Gap of a valence-bond solid of spins 3/2 and 1

An infinite chain repeats the sites A, B, C, D, E, F, of spins 3/2, 1, 1, 1, 1, 3/2. H = Σhᵢ has P(5/2) on AB, 3P(2) on BC, 2P(2) on CD, P(2) on DE, 3P(5/2) on EF and 2P(2) + 2P(3) on FA, where P(J) projects two neighbours on total spin J. Bound the bulk gap Δ.

All bounds are rounded outwards (lower ones down, upper ones up). The percentage width comes from the printed bounds, as does the percentage after “at least”, which is rounded down.

The ground state Ω has n = 1, 1, 1, 1, 1, 2 spin-½ singlets on AB, BC, CD, DE, EF, FA, which caps J at 3/2, 1, 1, 1, 3/2, 1, and is unique by the AKLT argument. With x = Sᵢ·Sᵢ₊₁:
AB: J = 1/2, 3/2, 5/2 has x = −5/2, −1, 3/2, so h = (2x + 5)(x + 1)/20
BC: J = 0, 1, 2 has x = −2, −1, 1, so h = (x + 2)(x + 1)/2
CD: J = 0, 1, 2 has x = −2, −1, 1, so h = (x + 2)(x + 1)/3
DE: J = 0, 1, 2 has x = −2, −1, 1, so h = (x + 2)(x + 1)/6
EF: J = 1/2, 3/2, 5/2 has x = −5/2, −1, 3/2, so h = 3(2x + 5)(x + 1)/20
FA: J = 0, 1, 2, 3 has x = −15/4, −11/4, −3/4, 9/4, so h = −(4x + 15)(4x + 11)(x − 3)/180

Upper bounds. The single mode ΣuᵢSᵢᶻΩ is orthogonal to Ω. Sᵢᶻ raises a bond's total spin J by at most 1, so the bond costs K|uᵢ − uᵢ₊₁|², with K the product of the top J's probability, the mean squared matrix element and the first penalty. Correlations are ⟨SᵢᶻSⱼᶻ⟩ = (Sᵢ+1)(Sⱼ+1)/3 times −n/(n+2) for each bond between.
bond | J: probability | squared element | K | −n/(n+2)
AB | 1/2: 4/9, 3/2: 5/9 | 3/2 → 5/2: 3/10 | 1/6 | −1/3
BC | 0: 1/3, 1: 2/3 | 1 → 2: 5/18 | 5/9 | −1/3
CD | 0: 1/3, 1: 2/3 | 1 → 2: 5/18 | 10/27 | −1/3
DE | 0: 1/3, 1: 2/3 | 1 → 2: 5/18 | 5/27 | −1/3
EF | 1/2: 4/9, 3/2: 5/9 | 3/2 → 5/2: 3/10 | 1/2 | −1/3
FA | 0: 3/8, 1: 5/8 | 1 → 2: 2/3 | 5/6 | −1/2
For uᵢ = (−1)ⁱ a cell has energy 94/9 and squared norm 4633/291, so Δ ≤ 0.657. Multiplying uᵢ by 5, 4, −2, 5, 4, −2 on A, B, C, D, E, F changes these to 392/9 and 169703/1940, so Δ ≤ 0.498. Optimizing a plane wave that alters Ω's matrix-product tensors on 1, 2, 3, 4 sites (15, 48, 140, 416 parameters, 0.8 s) gives Δ ≤ 0.491, 0.4661, 0.4645, 0.4643 at a phase per cell of 0. On 3 sites, waves with Sᶻ = 0, 1, 2 give 0.4645, 0.4645, 1.15.

On three sites the penalized spins of the two bonds overlap by 6j symbols. The lowest sectors of h₁ + h₂ with several states in which both bonds can be penalized:
sites | total spin | bond spins | overlaps | least nonzero level
ABC | 3/2 | 5/2 × 2 | [[√5/10]] | 20E² − 80E + 57 = 0, E = (20 − √115)/10
ABC | 5/2 | 5/2 × 2 | [[√30/10]] | 10E² − 40E + 21 = 0, E = (20 − √190)/10
BCD | 1 | 2 × 2 | [[1/6]] | 6E² − 30E + 35 = 0, E = (15 − √15)/6
BCD | 2 | 2 × 2 | [[1/2]] | 2E² − 10E + 9 = 0, E = (5 − √7)/2
CDE | 1 | 2 × 2 | [[1/6]] | 18E² − 54E + 35 = 0, E = (9 − √11)/6
CDE | 2 | 2 × 2 | [[1/2]] | 2E² − 6E + 3 = 0, E = (3 − √3)/2
DEF | 3/2 | 2 × 5/2 | [[√5/10]] | 20E² − 80E + 57 = 0, E = (20 − √115)/10
DEF | 5/2 | 2 × 5/2 | [[√30/10]] | 10E² − 40E + 21 = 0, E = (20 − √190)/10
EFA | 1 | 5/2 × 2 | [[√5/10]] | 10E² − 50E + 57 = 0, E = (25 − √55)/10
EFA | 2 | 5/2 × 2,3 | [[√35/10,√2/10]] | (E − 2)(50E² − 250E + 189) = 0, E = (25 − √247)/10
EFA | 3 | 5/2 × 2,3 | [[2√5/5,√5/5]] | 2
FAB | 1 | 2 × 5/2 | [[√5/10]] | 10E² − 30E + 19 = 0, E = (15 − √35)/10
FAB | 2 | 2,3 × 5/2 | [[√35/10], [√2/10]] | (E − 2)(50E² − 150E + 63) = 0, E = (15 − 3√11)/10
FAB | 3 | 2,3 × 5/2 | [[2√5/5], [√5/5]] | 2
Over all sectors, listed or not, the nonzero levels are at least 0.6215 on ABC and DEF; 1.1771 on BCD; 0.6339 on CDE; 0.9283 on EFA; 0.505 on FAB. As H² ≥ Σ(hᵢ + hᵢ₊₁)² − Σhᵢ², and h² is at most its largest weight times h, H² ≥ γH holds with γ, set by EF, equal to 0.6215 + 0.9283 − 3, which is not positive.

Lower bounds. Let εₘ be the least nonzero level of m consecutive terms with open ends. Terms more than 1 apart commute, so their products are ≥ 0, and ‖h‖ ≤ 3. Squaring the block and adding its translates, as Knabe did, then gives Δ ≥ (mεₘ − 3)/(m − 1), which no length below makes positive. Gosset and Mozgunov's weights j(m + 1 − j) on the terms give (28/27)(ε₆ − 9/28) at m = 6. More flexibly, a semidefinite program makes Σᵢⱼhᵢhⱼ/(m − |i − j|) − γΣhᵢ/m + Y⊗1 − 1⊗Y ≥ 0 on the block, where Y acts on the excited states of m − 1 terms, within each total spin. Over all translates Y cancels and only distant products are missing, so H² ≥ γH and Δ ≥ γ.
m | largest matrix | εₘ ≥ | its total spin and sites | Gosset–Mozgunov | unknowns in Y | γ | seconds
2 | 3 | 0.5050 | 2, FAB | none | 7 | fails (≈ −0.19) | 0.05
3 | 8 | 0.4927 | 2, FABC | none | 56 | 0.373 | 0.2
4 | 21 | 0.4927 | 2, FABCD | none | 428 | 0.4560 | 0.5
5 | 56 | 0.4864 | 2, DEFABC | 0.0632 | 3338 | 0.4631 | 9.6
6 | 181 | 0.4798 | 2, CDEFABC | 0.164 | – | not run | 0.5

What mattered at m = 4. Each version of that inequality is limited by a worst block state (uncertified), whose products at distance 0, 1, … add up to about the best γ, in units of its energy. With Y = 0 it has 10, 31, 53, 6% of its energy on successive terms, whereas Y forces equal shares, on average over where the block starts.
version | % of its energy in the leading parts of h | products by distance | γ
Y = 0 | AB(5/2): 53, FA(2): 30, EF(5/2): 10, BC(2): 6, the rest: 1 | 1.631, −1.545, 0.123, 0.001 | 0.210
no products beyond distance 1 | AB(5/2): 37, FA(2): 20, DE(2): 16, EF(5/2): 11, the rest: 16 | 1.668, −1.429 | 0.239
full | AB(5/2): 45, DE(2): 20, FA(2): 17, EF(5/2): 7, the rest: 11 | 1.473, −1.106, 0.086, 0.003 | 0.4560

So 0.4631 ≤ Δ ≤ 0.4643, a width of 0.26% of the upper bound. The bound from the best explicit u above is too high by at least 7.2%.